Quantum Max Cut on a sawtooth chain of 5 triangles

On 11 qubits, hᵢⱼ = (1 − SWAPᵢⱼ)/2 projects on a singlet. Bound the top eigenvalue λ of Σ hᵢⱼ over the 15 edges 1–2, 1–3, 2–3, 3–4, 3–5, 4–5, 5–6, 5–7, 6–7, 7–8, 7–9, 8–9, 9–10, 9–11, 10–11.

Bounds are rounded outwards (lower ones down, upper ones up). Percentages come from the printed bounds.

Any state's score bounds λ from below. A maximum cut, {1,3,4,6,7,8,10,11} | {2,5,9}, misses 1–3, 3–4, 6–7, 7–8, 10–11, and scores 10/2 as a product state. Singlets on the matching 1–3, 4–5, 6–7, 8–9, 10–11 leave 1/4 on the other edges, and score 5 + 10/4 = 7.5.

From above, a star of d edges has Σh ≤ (d+1)/2, so the positive parts of 2⟨h⟩ − 1 form a fractional matching. Its dual, yᵢ + yⱼ ≥ 1 with y = 1/2 on every vertex, gives λ ≤ (15 + 5.5)/2 = 10.25.

Squares of Hermitian operators are nonnegative, and expand by h² = h and {hᵢⱼ, hᵢₖ} = (hᵢⱼ + hᵢₖ − hⱼₖ)/2. Images are under the 8 symmetries generated by (10 11), (1 2) and (1 10)(2 11)(3 9)(4 8)(5 7).
  (3 − 2(h₁,₂ + h₁,₃ + h₂,₃))² = 9 − 6(h₁,₂ + h₁,₃ + h₂,₃), weight 1, 2 images
  (3 − 2(h₃,₄ + h₃,₅ + h₄,₅))² = 9 − 6(h₃,₄ + h₃,₅ + h₄,₅), weight 1, 2 images
  (3 − 2(h₅,₆ + h₅,₇ + h₆,₇))² = 9 − 6(h₅,₆ + h₅,₇ + h₆,₇), weight 1
The weighted sum is ≥ 0, with constant 2×9 + 2×9 + 9 = 45. Each coefficient of −h should reach 6:
  1–2, 10–11: 6
  1–3, 2–3, 9–10, 9–11: 6
  3–4, 8–9: 6
  3–5, 7–9: 6
  4–5, 7–8: 6
  5–6, 6–7: 6
  5–7: 6
So λ ≤ 45/6 = 7.5.

The matching state attains this, so λ = 7.5 exactly, and the stars are 37% off. At level k of a hierarchy, a semidefinite program finds the best sum of squares of degree-k polynomials in Paulis or swaps:
  Pauli level 1 (21 moments): λ ≤ 9.3751, 25% off
  swap level 1 (277 moments): λ ≤ 7.50001, <0.001% off

Total spin 11/2 scores 0. For each lower total spin S, the top eigenvalue, and its bound from swap level 1 with ⟨hS²⟩ = S(S+1)⟨h⟩ imposed:
  S = 9/2, irrep [10,1], dimension 11 − 1 = 10: x/2 ≈ 2.883, where x⁴ − 12x³ + 44x² − 48x + 9 = 0; bound 2.890
  S = 7/2, irrep [9,2], dimension 55 − 11 = 44: 5.331; bound 5.420
  S = 5/2, irrep [8,3], dimension 165 − 55 = 110: 6.690; bound 6.974
  S = 3/2, irrep [7,4], dimension 330 − 165 = 165: 7.215; bound 7.501
  S = 1/2, irrep [6,5], dimension 462 − 330 = 132: 7.500; bound 7.501
Only S = 1/2 and 3/2 have bounds reaching λ.